Three proposed lower bounds for masses 9, 1 and 1 and charges −1, −1/2 and 2

In the 3D continuum (ħ = 1), three particles with masses 9, 1 and 1 and charges −1, −1/2 and 2 have
H = p₁²/18 + p₂²/2 + p₃²/2 + 1/(2r₁₂) − 2/r₁₃ − 1/r₂₃.
E is the bottom of the spectrum at zero total momentum, with no exchange symmetry imposed.
Test these claims.
(a) With reduced masses 0.9 and 1/2, the cross term p₁·p₂ vanishes for s orbitals and the repulsion is positive, so E ≥ −1.8 − 1/4.
(b) With reduced masses the bare state is exp(−1.8r₁₃ − r₂₃/2), where ⟨r₁₂⟩ ≤ 3.145. Bazley's projection gives E ≥ −2.05 + min((1/2)/3.145, 3/16).
(c) Particle 1 has at least −1.8, and screens particle 2's attraction from 1 to 1/2, so E ≥ −1.8 − (1/2)·(1/2)²/2.

Final and intermediate bounds are rounded outwards (lower ones down, upper ones up), with their coefficients rounded in the safe direction and the masses around a fixed centre up. The gap comes from the printed bounds.

1. A trial state. Any state's mean energy bounds E from above. Put r₁₂ = x + y, r₁₃ = x + z, r₂₃ = y + z, with volume r₁₂r₁₃r₂₃ dx dy dz. For the weight exp(−αx − βy − γz), let Π = αβγ. In units of 1/Π³, the overlap (the integral of 1) is 2(α + β + γ)(αβ + αγ + βγ) − 4Π, and the integral of 1/r₁₂ is 2α²β² + (α + β + γ)Π. By parts, ψ = e^(−F) has ⟨p²⟩ = ⟨∇²F⟩/2. Take ψ = exp(−r₁₂ − 13r₁₃/2 − r₂₃/2).
ψ² has (α, β, γ) = (15, 3, 14), Π = 630 and overlap 2·32·297 − 4·630 = 16488. 1/r₁₂ gives 2·45² + 20160 = 24210, 1/r₁₃ gives 2·210² + 20160 = 108360 and 1/r₂₃ gives 2·42² + 20160 = 23688.
Then p₁² gives 24210 + (13/2)·108360 = 728550, p₂² gives 24210 + (1/2)·23688 = 36054 and p₃² gives (13/2)·108360 + (1/2)·23688 = 716184. The kinetic energy is (1/18)·728550 + (1/2)·36054 + (1/2)·716184 = 416594 and the net attraction is −(1/2)·24210 + 2·108360 + 23688 = 228303.
Multiplying the exponents by λ gives ⟨H⟩ ≤ 25.2665λ² − 13.8466λ. At λ ≈ 0.2740, E ≤ −13.8466²/(4·25.2665) ≤ −1.8970.

2. A bound that holds. Since p₃² = (p₁ + p₂)² = 0.4p₁² − 2p₂²/3 + (5/3)(0.6p₁ + p₂)², the kinetic energy is at least that of masses 1.96 and 3 around a fixed centre. Without 1/(2r₁₂) the ground state is exp(−3.92r₁₃ − 3r₂₃), at −3.92 − 3/2 = −5.42, and the next level is 9/8 higher. The bare ground state has ⟨r₁₂⟩ = 3/7.84 + 3/6 − (3·3.92² + 7·3.92·3 + 3·3²)/(2·6.92³) ≤ 0.6482, so by Cauchy–Schwarz 1/(2r₁₂) is at least (1/2)/0.6482 times its projector. That lifts this one state and leaves the next level where it is.
E ≥ −5.42 + min((1/2)/0.6482, 9/8) ≥ −4.6487.

3. The claims.
(a) comes to −2.05, which the bounds here don't decide. The argument fails. The term p₁·p₂ takes both signs, and a correlated state can make it negative.
(b) comes to −1.8911 (rounded down), and is false: the trial state lies at least 0.0059 below it. That state isn't an eigenfunction without repulsion. The term p₁·p₂ takes both signs, and a correlated state can make it negative.
(c) comes to −1.8625, and is false: the trial state lies at least 0.0345 below it. By Newton's theorem 1/(2r₂₃) is the most that a spherical cloud can repel, so this is an upper bound.

Result: −4.6487 ≤ E ≤ −1.8970. The gap is 145% of the trial state's total binding, 1.8970.